Densest packings on the edge-decorated honeycomb lattice that avoid given separations

The infinite edge-decorated honeycomb lattice has sites (2,0), (0,2) of type A and (3,0), (1,1), (0,3) of type B, repeated with periods (2,2) and (−2,4), with metric R² = x² + xy + y². Each site has an occupation n = 0 or 1. Pairs fall into symmetry classes, and no two particles may form a pair of an excluded class.

class | R² | example | pairs per site
2 | 3 | (3,0) to (1,1), B–B | 6/5
3 | 4 | (2,0) to (0,2), A–A | 3/5
4 | 7 | (0,2) to (3,0), A–B | 12/5
6′ | 12 | (3,0) to (−1,2), B–B, a site at its midpoint | 6/5
6″ | 12 | (−1,−1) to (1,1), B–B, no site at its midpoint | 3/5

Bound the greatest density θ of this hard-core gas, over all configurations, when the excluded classes are {2, 3}, {2, 3, 4}, {2, 3, 4, 6′} or {2, 3, 4, 6′, 6″}.

An inequality that holds in every state of a small cluster can be averaged over all the cluster's symmetry images. That makes it a linear constraint on θ = ⟨n⟩ and on each class's P = ⟨nᵢnⱼ⟩ in any configuration, periodic or not. Below, a, b, c, … are the values on a cluster's sites, in order, and brackets give the classes of their pairs. In terms of the densities on each type of site, θ = (2θ_A + 3θ_B)/5.

Excluding {2, 3}.
On the pair a (3,0), b (1,1) [types BB; excluded], ⟨(1−a)(1−b)⟩ = 1 − 2θ_B ≥ 0. Hence θ ≤ 7/10.
On (2,0), (0,2) [types AA; excluded], ⟨(1−a)(1−b)⟩ = 1 − 2θ_A ≥ 0. With the constraints so far, θ ≤ 1/2.
On the equilateral triangle a (2,−1), b (3,0), c (1,1) [types BBB; all pairs excluded], only one particle fits, so 1 − 3θ_B ≥ 0. With the constraints so far, θ ≤ 2/5.
With particles only where x − y ≡ 0, 4 mod 6 (5-site cell), θ = 2/5 is attained.

Excluding {2, 3, 4}.
On a cluster of 25 sites, optimized weights (not listed), checked on all 9,315 allowed states, give 36 − 52θ_A − 75θ_B ≥ 0. With the constraints so far, θ ≤ 37/130.
On a cluster of 25 sites, optimized weights (not listed), checked on all 9,315 allowed states, give 45 − 60θ_A − 101θ_B ≥ 0. With the constraints so far, θ ≤ 531/1880.
With particles only at (−1,−4), (0,−4), (4,−4), (3,−3), (6,−2), (7,−2), (−10,0), (−3,0), (−2,0), (9,0), (10,0), (0,2), (4,2), (5,2), (0,3), (−5,4), (−4,4), (2,6), (3,6), (−2,7), (0,10), (1,10), with periods (8,8), (−8,16) (80-site cell), θ = 11/40, which is 7/940 short.

Excluding {2, 3, 4, 6′}.
On (2,0), (1,1), (0,2) [types ABA; ac excluded; ab, bc in a further class 1, with R² = 1], the integer N = a−b+c has ⟨N⟩ = 2θ_A − θ_B and ⟨N²⟩ = 2θ_A + θ_B − 4P₁, so N(N−1) ≥ 0 gives θ_B − 2P₁ ≥ 0. On (0,−2), (−2,0), (1,1) [types AAB; ab excluded; ac, bc in a further class 7, with R² = 13], (a+b−c)(a+b−c−1) ≥ 0 gives θ_B − 2P₇ ≥ 0. On a (2,−1), b (2,0), c (4,0), d (1,1), e (0,3) [types BAABB; ac, ad, ae, bc, be, cd, de excluded; ab, bd in 1; ce in 7], N = a+b+c+d+e has ⟨N⟩ = 2θ_A + 3θ_B and ⟨N²⟩ = 2θ_A + 3θ_B + 4P₁ + 2P₇, so (N−1)(N−2) ≥ 0 gives 1 − 2θ_A − 3θ_B + 2P₁ + P₇ ≥ 0. Adding these three with weights 2, 1 and 2 cancels P₁ and P₇ and leaves 2 − 4θ_A − 3θ_B ≥ 0. With the constraints so far, θ ≤ 157/560.
On (0,−2), (−2,0), (1,1) [types AAB; ab excluded; ac, bc in 7], (a+b−c)(a+b−c−1) ≥ 0 gives θ_B − 2P₇ ≥ 0. On the centred triangle a (2,−1), b (2,0), c (3,0), d (1,1) [types BABB; ac, ad, cd excluded; ab, bc, bd in 1], N = a−b+c+d has ⟨N⟩ = −θ_A + 3θ_B and ⟨N²⟩ = θ_A + 3θ_B − 6P₁, so N(N−1) ≥ 0 gives θ_A − 3P₁ ≥ 0. On a (2,−1), b (2,0), c (4,0), d (1,1), e (0,3) [types BAABB; ac, ad, ae, bc, be, cd, de excluded; ab, bd in 1; ce in 7], N = a+b+c+d+e has ⟨N⟩ = 2θ_A + 3θ_B and ⟨N²⟩ = 2θ_A + 3θ_B + 4P₁ + 2P₇, so (N−1)(N−2) ≥ 0 gives 1 − 2θ_A − 3θ_B + 2P₁ + P₇ ≥ 0. Adding these three with weights 3, 4 and 6 cancels P₁ and P₇ and leaves 6 − 8θ_A − 15θ_B ≥ 0. With the constraints so far, θ ≤ 4/15.
With particles only at (0,−2), (1,−2), (−4,0), (10,0), (1,1), (4,1), (10,1), (0,2), (4,2), (−4,4), (1,7), (1,10), with periods (6,6), (−6,12) (45-site cell), θ = 4/15 is attained.

Excluding {2, 3, 4, 6′, 6″}. The bound θ ≤ 4/15 still holds.
With the same packing, θ = 4/15 is attained.

excluded classes | sites in the largest cluster that the bound uses | upper bound | packing's density | gap relative to that density
{2, 3} | 3 | 2/5 | 2/5 | 0
{2, 3, 4} | 25 | 531/1880 | 11/40 | 2.7%
{2, 3, 4, 6′} | 5 | 4/15 | 4/15 | 0
{2, 3, 4, 6′, 6″} | 5 | 4/15 | 4/15 | 0